Inner projections for two electrons on a sphere, with screened Coulomb repulsion

Two electrons on the surface of a sphere in ℝ³ have H = −½(∇₁² + ∇₂²) + V, with V = 20/(0.25r + r³) along the chord r, for unit radius. E is the second level of symmetry ¹Fᵉ, whose states are functions of r times (ζ₁z₂ − ζ₂z₁)(ζ₁² − ζ₂²), with ζ = x + iy.

Bounds are rounded outwards (lower ones down, upper ones up). Gaps come from the printed numbers.

Write the state as f(r) times the free state with orbital momenta 1 and 3. On f, H = 7 + K + V, and means ⟨…⟩ have the weight r⁵(4 − r²)² on [0, 2]. Here Krᵏ = ¼k(k + 10) rᵏ − k(k + 4) rᵏ⁻², so Kr = −5/r + (11/4)r and Kr² = −12 + 6r². Its levels are 0, 6, 14, 24, … ⟨Krᵏ⟩ = 0 and ⟨r⟩ = 320/231 give ⟨r⁻¹⟩ = 16/21, ⟨r²⟩ = 2, ⟨r³⟩ = 1280/429, ⟨r⁴⟩ = 32/7, ⟨r⁵⟩ = 1024/143, ⟨r⁶⟩ = 80/7 and ⟨r⁷⟩ = 4096/221.

Schwarz's inequality gives V ≥ |g⟩⟨g|/⟨g²/V⟩ for any g. Choosing g = (K − ε)f makes this weaker repulsion solvable: it lifts as many of K's levels above ε as the quadratic form G = ⟨fg⟩ + ⟨g²/V⟩ has negative directions. Try f = 1 − (1/2)r², with Kf = 6 − 3r² and 1/V = (0.25r + r³)/20:
⟨f²⟩ = ⟨1 − r² + (1/4)r⁴⟩ = 1 − 2 + 8/7 = 1/7
⟨(0.25r + r³)f²⟩ = ⟨(1/4)r + (3/4)r³ − (15/16)r⁵ + (1/4)r⁷⟩ = 80/231 + 320/143 − 960/143 + 1024/221 = 25744/51051.
So G = (6436/255255)(ε − 6)² − (1/7)(ε − 6), negative from 6.000 to 11.666. Hence E − 7 ≥ 11.665.

At ε = 13.99, one of two levels must be lifted:
f = 1 − 0.49r − 0.11r²
g = 2.45/r − 12.67 + 5.5076r + 0.8789r²
⟨fg⟩ ≈ ⟨2.45/r − 13.8705 + 11.4464r − 0.426124r² − 1.0365r³ − 0.096679r⁴⟩ ≈ −0.5341
⟨g²/V⟩ ≈ ⟨0.0750313/r − 0.776038 + 2.64408r − 4.79485r² + 9.47659r³ − 6.64178r⁴ + 0.412772r⁵ + 0.484063r⁶ + 0.0386233r⁷⟩ ≈ 0.4707.
G ≈ −0.0634 < 0, so E − 7 ≥ 13.99. Bazley's projection on 2, 3, 4, 8 and 16 of K's eigenfunctions gives 14.000, 14.753, 14.800, 14.812372 and 14.812393403.

Building f from the first n of 1, r, r², …, with Rayleigh–Ritz in the same, encloses E − 7. Gaps are relative to V's shift of this level, about 8.81.
n | lower | upper | gap | time
3 | 13.99 | 16.24 | 26% | 10 ms
4 | 14.74 | 14.86 | 1.4% | 20 ms
6 | 14.8123872 | 14.8123950 | 8.9×10⁻⁵% | 30 ms
8 | 14.81239274 | 14.81239368 | 1.1×10⁻⁵% | 30 ms
12 | 14.81239340261 | 14.81239340326 | 7.4×10⁻⁹% | 70 ms
So, with Bazley's lower bound, 21.812393403 ≤ E ≤ 21.81239340326.